XY network of six spins with a staggered mode

With Pauli matrices X, Y, Z, and no cut-off on the quanta, whose energy is the unit,
H = h + a†a + gV(a + a†), g = 0.4,
h = −0.25(X₁X₂ + Y₁Y₂ + X₁X₆ + Y₁Y₆ + X₂X₃ + Y₂Y₃ + X₂X₄ + Y₂Y₄ + X₂X₅ + Y₂Y₅ + X₂X₆ + Y₂Y₆ + X₃X₄ + Y₃Y₄ + X₃X₅ + Y₃Y₅ + X₄X₅ + Y₄Y₅),
V = Z₁ − Z₂ + Z₃ + Z₄ + Z₅ − Z₆.
Enclose the lowest energy E.

Bounds are rounded outwards (lower ones down, upper ones up). Gaps come from the printed numbers.

h has the lowest level −2.821. With |A|² = A†A, dropping |a + gV|² leaves h − 0.16V² ≥ −6.045, where
V² = 6 − 2(Z₁Z₂ − Z₁Z₃ − Z₁Z₄ − Z₁Z₅ + Z₁Z₆ + Z₂Z₃ + Z₂Z₄ + Z₂Z₅ − Z₂Z₆ − Z₃Z₄ − Z₃Z₅ + Z₃Z₆ − Z₄Z₅ + Z₄Z₆ + Z₅Z₆).
The bound ignores the commutators
C = [h, V] = −i(X₁Y₂ − Y₁X₂ + X₁Y₆ − Y₁X₆ − X₂Y₃ + Y₂X₃ − X₂Y₄ + Y₂X₄ − X₂Y₅ + Y₂X₅),
D = [V, C] = 4(X₁X₂ + Y₁Y₂ + X₁X₆ + Y₁Y₆ + X₂X₃ + Y₂Y₃ + X₂X₄ + Y₂Y₄ + X₂X₅ + Y₂Y₅),
C†C = 10 − 2(Z₁Z₂ − X₁X₃ − Y₁Y₃ − X₁X₄ − Y₁Y₄ − X₁X₅ − Y₁Y₅ + Z₁Z₆ + Z₂Z₃ + Z₂Z₄ + Z₂Z₅ − X₂X₆ − Y₂Y₆ − X₃X₄ − Y₃Y₄ − X₃X₅ − Y₃Y₅ − X₄X₅ − Y₄Y₅) − 2(X₁X₂Y₃Y₆ − X₁Y₂X₃Y₆ − Y₁X₂Y₃X₆ + Y₁Y₂X₃X₆ + X₁X₂Y₄Y₆ − X₁Y₂X₄Y₆ − Y₁X₂Y₄X₆ + Y₁Y₂X₄X₆ + X₁X₂Y₅Y₆ − X₁Y₂X₅Y₆ − Y₁X₂Y₅X₆ + Y₁Y₂X₅X₆).

Eigenstates have ⟨[H, Va]⟩ = ⟨(C − V)a − gV²⟩ = 0. Adding cg times this and its adjoint turns the square into |a + g(1 − c)V − gcC|², and leaves h − g²[(1 + c²)V² − c(1 − c)D + c²C†C]. Its lowest level, a lower bound on E for any c, is at least −6.021 at c = 0.02, −6.013 at 0.03, −6.003 at 0.05, −6.018 at 0.1 and −6.089 at 0.15 (near the best of eleven values tried, 30 ms in all). For c = 0.05 the operator is
h − 0.1604V² + 0.0076D − 0.0004C†C = −0.9664 − 0.2196(X₁X₂ + Y₁Y₂ + X₁X₆ + Y₁Y₆ + X₂X₃ + Y₂Y₃ + X₂X₄ + Y₂Y₄ + X₂X₅ + Y₂Y₅) + 0.3216(Z₁Z₂ + Z₁Z₆ + Z₂Z₃ + Z₂Z₄ + Z₂Z₅) − 0.0008(X₁X₃ + Y₁Y₃ + X₁X₄ + Y₁Y₄ + X₁X₅ + Y₁Y₅) − 0.3208(Z₁Z₃ + Z₁Z₄ + Z₁Z₅ + Z₂Z₆ + Z₃Z₄ + Z₃Z₅ − Z₃Z₆ + Z₄Z₅ − Z₄Z₆ − Z₅Z₆) − 0.2508(X₂X₆ + Y₂Y₆ + X₃X₄ + Y₃Y₄ + X₃X₅ + Y₃Y₅ + X₄X₅ + Y₄Y₅) + 0.0008(X₁X₂Y₃Y₆ − X₁Y₂X₃Y₆ − Y₁X₂Y₃X₆ + Y₁Y₂X₃X₆ + X₁X₂Y₄Y₆ − X₁Y₂X₄Y₆ − Y₁X₂Y₄X₆ + Y₁Y₂X₄X₆ + X₁X₂Y₅Y₆ − X₁Y₂X₅Y₆ − Y₁X₂Y₅X₆ + Y₁Y₂X₅X₆).

The adiabatic bound works with the coordinate q = (a + a†)/2 instead. The zero-point energy of an oscillator of frequency κ gives a†a ≥ (1 − κ²)q² − (1 − κ)/2, and what is left can be minimized at each q. The lowest level of h + 0.8qV is concave in q, so it lies above its chords, and its slope is at most 4.8 in size. At q = 0, ±0.4, …, ±2.8 it is at least −2.822, −3.221, −4.442, −6.145, −7.96, −9.819, −11.7, −13.592. With κ = 0.05 the worst piece is −0.414 − 4.7025q + 0.9975q² − 0.475, at q ≈ 2.357, so E ≥ −6.432. A finer and wider grid gives −6.430 at κ = 0.05, and a coherent state at q = 2.4 gives E ≤ −5.939.

Ritz gives −3.228 with 1 quantum, −3.702 with 2, −4.790 with 4, −5.722 with 8 and −5.94970 with 16. From below, E ≥ x if every 64×64 pivot Fₙ = h + n − x − (n + 1)g²VFₙ₊₁⁻¹V is positive, where a completed square shows Fₙ ≥ n/2 for large n. With that and Ritz at 39 quanta, E is in [−5.9503031, −5.9503030] (0.2 s). Relative to the shift from h's level (≈ 3.13) the gaps are 3.0% (square), 1.7% (commutator) and 15% (adiabatic).

uncertified means | h | V² | D | C†C
lowest level at c = 0 | −0.61 | 33.96 | 8.83 | 19.42
at c = 0.05 | −0.54 | 34.41 | 7.83 | 19.57
Ritz state, with ⟨a†a⟩ ≈ 5.5 | −0.40 | 35.02 | 6.01 | 20.02

As g varies, with the lower bounds on the left:
g | square | commutator (c) | adiabatic (κ) | E | coherent state
0.1 | −2.892 | −2.865 (0.2) | −2.872 (0.9) | [−2.849, −2.848] | −2.821
0.2 | −3.126 | −3.016 (0.2) | −3.028 (0.6) | [−2.945, −2.944] | −2.821
0.3 | −3.807 | −3.725 (0.1) | −4.069 (0.1) | [−3.629, −3.628] | −3.589
0.4 | −6.045 | −6.003 (0.05) | −6.430 (0.05) | [−5.951, −5.950] | −5.939
0.6 | −13.077 | −13.059 (0.03) | −13.536 (0) | [−13.038, −13.037] | −13.027
0.8 | −23.104 | −23.095 (0.01) | −23.582 (0) | [−23.083, −23.082] | −23.079